Freezing one spin at a time: a lower bound for a 2×6 ladder in the Hubbard model

The 12 sites have one orbital each, and the 16 bonds are 1–2–3–4–5–6, 7–8–9–10–11–12, 1–7, 2–8, 3–9, 4–10, 5–11 and 6–12. The Hamiltonian is H = −t Σ hᵢⱼ + U Σ nᵢ↑nᵢ↓, where hᵢⱼ = Σσ (c†ᵢσ cⱼσ + h.c.) hops along a bond. Here t = 1 and U = 3, so energies are in units of t.

We bound E₀, the lowest energy of this finite lattice model with 10 electrons, from below using only 12×12 matrices.

Bounds are rounded outwards (lower ones down, upper ones up), unless marked “about”. Gaps and percentages come from the printed numbers.

The one-electron levels are ±2.802, ±2.247, ±1.445, ±0.802, ±0.555 and ±0.247, so 10 free electrons close a shell below a gap of 0.308. Minimizing the one-body part and the interaction separately gives about −15.70. From above, the best determinant found, which breaks spin symmetry with |n↑ − n↓| up to 0.61, gives −9.850 and a Lanczos vector of spin 0 over 627,264 determinants gives E₀ ≤ −10.982, a correlation energy of 1.132.

Every multiplet has a state with five electrons of each spin. Write H = H↑ + H↓, where H↑ has the up spins' one-body terms and half of the interaction. The down electrons don't move in H↑ (a Falicov–Kimball model), so its minimum is found by freezing them on five sites, raising those by 1.5, and filling the lowest five levels. H↓ has the same minimum. There are 792 patterns, in 198 symmetry classes, and all were bounded in interval arithmetic in <0.01 s. These are the lowest eight and the highest two. A bond is cut if just one of its ends holds a frozen electron.

frozen on | equivalent patterns | bonds cut | moving electrons there | energy ≥
{1, 6, 8, 9, 11} | 4 | 11 | 0.91 | −5.8415
{1, 2, 6, 8, 11} | 4 | 9 | 0.94 | −5.8372
{1, 3, 6, 8, 11} | 4 | 13 | 0.92 | −5.8138
{2, 5, 6, 7, 8} | 4 | 7 | 0.90 | −5.8116
{1, 6, 7, 10, 11} | 4 | 8 | 0.82 | −5.8091
{1, 2, 6, 8, 9} | 4 | 7 | 0.91 | −5.8079
{1, 2, 5, 6, 8} | 4 | 7 | 0.91 | −5.8078
{2, 5, 6, 7, 11} | 4 | 9 | 0.94 | −5.7957
{2, 4, 5, 8, 9} | 4 | 9 | 0.90 | −5.4075
{2, 3, 5, 8, 9} | 4 | 7 | 1.32 | −5.4019

With {1, 6, 8, 9, 11} frozen, the filled levels are −2.416, −1.681, −0.971, −0.469 and −0.305, and the next is 0.454. Before rounding, the filled levels add up to the table's first energy, so E₀ ≥ 2×(−5.8415) = −11.6830. That closes 85% of the distance from −15.70 to the upper bound and leaves 62% of the correlation energy.

Nothing yet makes the frozen and the moving electrons share one density, as the two spins do at Sᶻ = 0 in any multiplet. Adding Σ wᵢ(nᵢ↑ − nᵢ↓) to H↑ and subtracting it from H↓ leaves H unchanged, and keeps the halves mirror images. A moving electron now pays wᵢ and a frozen one −wᵢ. The table gives mean densities per spin and site for the pattern above, each rounded on its own, and tuned values of w, with w₁ = 0.

equivalent sites | frozen | moving | trial state | w
1, 6, 7, 12 | 1/2 | 0.42 | 0.43 | 0
2, 5, 8, 11 | 1/2 | 0.38 | 0.39 | 0
3, 4, 9, 10 | 1/4 | 0.46 | 0.42 | 0.05

lowest patterns now | bonds cut | filled levels' sum ≥ | Σw over the pattern | energy ≥
{1, 4, 6, 8, 9} | 11 | −5.7052 | 0.1 | −5.8052
{1, 6, 8, 9, 11} | 11 | −5.7512 | 0.05 | −5.8012
{2, 3, 5, 7, 10} | 12 | −5.6985 | 0.1 | −5.7985
{1, 3, 6, 8, 9} | 9 | −5.6909 | 0.1 | −5.7909
{1, 3, 6, 8, 10} | 13 | −5.6828 | 0.1 | −5.7828
{1, 3, 6, 8, 11} | 13 | −5.7296 | 0.05 | −5.7796

So E₀ ≥ 2×(−5.8052) = −11.6104, and the gap shrinks by 10%, to 56% of the correlation energy. For other U and electron numbers N the same steps give:

U | N | a lowest pattern at w = 0 | bonds cut | E₀ ≥ | with tuned w | E₀ ≤ (determinant)
−4 | 10 | {1, 3, 6, 8, 10} | 13 | −28.509 | −28.486 | −26.142
0.5 | 10 | {1, 2, 5, 8, 11} | 8 | −14.815 | −14.735 | −14.649
2 | 10 | {1, 2, 6, 8, 11} | 9 | −12.727 | −12.619 | −11.567
4 | 10 | {1, 6, 7, 10, 11} | 8 | −10.897 | −10.803 | −8.526
8 | 10 | {1, 6, 7, 10, 11} | 8 | −9.249 | −9.015 | −5.813
16 | 10 | {1, 3, 6, 7, 12} | 7 | −8.300 | −7.981 | −5.063
3 | 4 | {1, 7} | 2 | −9.746 | −9.450 | −9.047
3 | 6 | {1, 3, 7} | 5 | −11.654 | −11.595 | −10.737
3 | 8 | {1, 6, 7, 12} | 4 | −12.431 | −12.252 | −10.797
3 | 12 | {2, 4, 6, 7, 9, 11} | 16 | −10.437 | −10.437 | −8.305
3 | 14 | {1, 3, 6, 8, 9, 10, 11} | 11 | −5.683 | −5.611 | −3.850
3 | 16 | {2, 3, 4, 5, 8, 9, 10, 11} | 4 | −0.431 | −0.252 | 1.203